Randomly frozen atoms in a harmonic square lattice: the zero-point energy

Atoms of mass 1 on the infinite square lattice have one displacement x each. A site has 4 neighbours. A bond costs ½K(x_i − x_j)², with K = 1. Independently, with probability 1/5, each atom is frozen in place.
Bound the quantum ground-state energy per atom, e, with ħ = 1.

Bounds and ranges, including those in percent, are rounded outwards (lower ends down, upper ends up). Gaps and other percentages come from the printed bounds.

Let ξ = 1 or 0 be the factor on an atom's inverse mass, so that ξ_k = ⟨ξᵏ⟩ = 0.8 for every k ≥ 1. With D the force-constant matrix in mass-weighted coordinates, e = ½ tr √D per atom. This is 0.958067 to 0.958098 if every ξ = 1, and 0 if every ξ = 0. It is jointly concave in the ξ's and, as a trace norm, jointly convex in their square roots. By Jensen's inequality, the uniform crystal with ξ = 0.8 gives e ≤ 0.8570, and that with ξ = 0.64 = ⟨√ξ⟩² gives e ≥ 0.7664. The latter is also the energy of two pure domains, up to rounding.

At most μ₀ = 0.8 mode per atom can have ω > 0. The moments μ_k = tr Dᵏ per atom are sums over closed walks on the atoms. Staying has the weight 4/m, and stepping along a bond −K/m. Using one atom j times brings a factor ξ_j:
μ₁ = 4ξ₁ = 3.2
μ₂ = 16ξ₂ + 4ξ₁² = 15.36
μ₃ = 64ξ₃ + 48ξ₁ξ₂ = 81.92
μ₄ = 256ξ₄ + 256ξ₁ξ₃ + 132ξ₂² + 24ξ₁²ξ₂ + 8ξ₁⁴ = 468.6848
μ₅ = 1024ξ₅ + 1280ξ₁ξ₄ + 1360ξ₂ξ₃ + 240ξ₁²ξ₃ + 240ξ₁ξ₂² + 160ξ₁³ξ₂ = 2820.096

Now 2e sums ω over the modes, and μ_k sums ω²ᵏ. By Hölder's inequality, e ≤ ½√(μ₀μ₁) ≤ 0.8001 and e ≥ ½√(μ₁³/μ₂) ≥ 0.7302. Polynomials that are nonnegative for ω ≥ 0 and have no odd power beyond ω, summed over the modes, do better:
(ω − 1.5)²(ω − 2.5)²(ω² + 8ω + 19.75) = ω⁶ − 20.75ω⁴ + 238.1875ω² − 480ω + 277.734375 ≥ 0, so 960e ≤ 277.734375μ₀ + 238.1875μ₁ − 20.75μ₂ + μ₃, or e ≤ 0.7788.
ω(ω − 2)²(ω − 2.5)²(404ω³ + 3636ω² + 11821ω + 14580) = 404ω⁸ − 8682ω⁶ + 72845.25ω⁴ − 360575ω² + 364500ω ≥ 0, so 729000e ≥ 360575μ₁ − 72845.25μ₂ + 8682μ₃ − 404μ₄, or e ≥ 0.7638.

Such polynomials with n double roots need the moments up to μ_2n, and the best roots are Gauss nodes. The moments are exact, from an expansion in the fluctuations of ξ with the listed number of terms.
n | μ_2n/μ_(2n−1) | terms | e ≥ | e ≤ | gap/upper bound | seconds from n − 1 to n
2 | 5.72 | 110 | 0.7661 | 0.7786 | 1.6% | 0.002
3 | 6.25 | 604 | 0.7729 | 0.7764 | 0.45% | 0.004
4 | 6.57 | 3062 | 0.77477 | 0.77592 | 0.15% | 0.008
5 | 6.78 | 14810 | 0.77539 | 0.77582 | 0.055% | 0.03
6 | 6.93 | 70116 | 0.775615 | 0.775784 | 0.022% | 0.2
8 | 7.11 | 1503882 | 0.775740 | 0.775771 | 0.0040% | 5
In all, 0.775740 ≤ e ≤ 0.775771.

The random mixture lies 1.208% to 1.216% above two pure domains. At other probabilities, with n = 7:
probability | μ₁ | μ₂ | e ≥ | e ≤ | excess over domains
0.1 | 3.6 | 17.64 | 0.867793 | 0.868051 | 0.63% to 0.68%
0.25 | 3 | 14.25 | 0.729039 | 0.729077 | 1.456% to 1.465%
0.5 | 2 | 9 | 0.491315 | 0.491317 | 2.560% to 2.565%
0.75 | 1 | 4.25 | 0.247932 | 0.247933 | 3.510% to 3.514%
0.9 | 0.4 | 1.64 | 0.099676 | 0.099677 | 4.035% to 4.040%